Thermal correlation of the spin-½ Heisenberg antiferromagnet on the Cairo pentagonal lattice at T = 10

The infinite Cairo pentagonal lattice has sites A to F in each cell (x,y). The bonds are A–B, A–C, A–E(0,−1), B–C(1,0), B–D, B–F(0,−1), C–E, D–E, D–F, E–F(−1,0) and their translates, where a bare letter means cell 0. Each site has Pauli matrices σ = (X, Y, Z), and H is the sum of σᵢ·σⱼ over bonds. Bound ⟨Z₁Z₂⟩, where spin 1 is on A and spin 2 is on B, in any equilibrium state at temperature T = 10 that has all of H's symmetries.

Bounds are rounded outwards (lower ones down, upper ones up), unless marked "about". Gaps come from the printed numbers.

In equilibrium no local operator a can lower the free energy, which gives the energy–entropy balance ⟨a†[H,a]⟩/T ≥ ⟨a†a⟩ ln(⟨a†a⟩/⟨aa†⟩). The right side is convex, and so at least its tangent (1 + t)⟨a†a⟩ − c⟨aa†⟩ whenever c ≥ eᵗ.

Number the nearby sites 3 = C, 4 = E(0,−1), 5 = C(1,0), 6 = D, 7 = F(0,−1). Then [H, Z₁] = −2iY₁X₂ + 2iX₁Y₂ − 2iY₁X₃ + 2iX₁Y₃ − 2iY₁X₄ + 2iX₁Y₄, and so on. Symmetry, with complex conjugation, reduces the averages needed below to m₁ = ⟨Z₁Z₂⟩, m₂ = ⟨Z₁Z₅⟩, m₃ = ⟨Z₁Z₆⟩, m₄ = ⟨Z₁Z₃⟩, m₅ = ⟨Z₂Z₃⟩ and m₆ = ⟨Z₂Z₄⟩. Each inequality is scaled to whole numbers.

For a lower bound:
a = X₂ − X₁ − iY₁Z₂ + iZ₁Y₂ has ⟨a†a⟩ = 4 − 12m₁, ⟨aa†⟩ = 4 + 4m₁ and ⟨a†[H,a]⟩ = 16 − 96m₁ + 12m₂ + 24m₃ − 12m₄ + 12m₅ + 12m₆, and with t = 1, c = 11/4 gives 23 + 127m₁ + 6m₂ + 12m₃ − 6m₄ + 6m₅ + 6m₆ ≥ 0.
The positive operator (1 − X₁X₆)(1 − Y₁Y₆) gives 1 − 3m₃ ≥ 0.
The positive operator (1 − X₁X₅)(1 − Y₁Y₅) gives 1 − 3m₂ ≥ 0.
The positive operator (1 − X₂X₄)(1 − Y₂Y₄) gives 1 − 3m₆ ≥ 0.
The positive operator (1 − X₂X₃)(1 + X₁X₃) gives 1 − m₁ + m₄ − m₅ ≥ 0.
Added with weights 1, 4, 2, 2, 6, these make 37 + 121m₁ ≥ 0. So m₁ ≥ −37/121, about −0.306.

For an upper bound:
a = X₂ has ⟨a†a⟩ = 1, ⟨aa†⟩ = 1 and ⟨a†[H,a]⟩ = −16m₁, and with t = 0, c = 1 gives −m₁ ≥ 0.
So m₁ ≤ 0.

Imposing this for every a on k connected sites, at 12 equally spaced t up to ±0.6875, with stationarity and positive density matrices on k + 1 sites, is a semidefinite program. Gaps are relative to the size of a 14-site cluster's uncertified −0.11.
k | shapes of k sites | unknown averages | m₁ ≥ | m₁ ≤ | gap | time
1 | 2 | 2 | −1.000 | 0.002 | 911% | 0.1 s
2 | 2 | 6 | −0.262 | −0.060 | 184% | 0.2 s
3 | 4 | 50 | −0.170 | −0.074 | 87% | 2 s

At k = 3, the range is [−0.553, 0.334] without the balance inequalities, [−0.429, −0.073] with only the negative t, [−0.170, −0.063] with only the positive t, and [−0.173, −0.072] with four t up to ±0.5625. Leaving out stationarity changes neither end by as much as 0.001. At other temperatures, with the t spaced to suit, it is [−0.029, −0.023] at T = 40, [−0.065, −0.043] at T = 20, [−0.410, −0.102] at T = 5 and [−0.539, −0.108] at T = 5/2.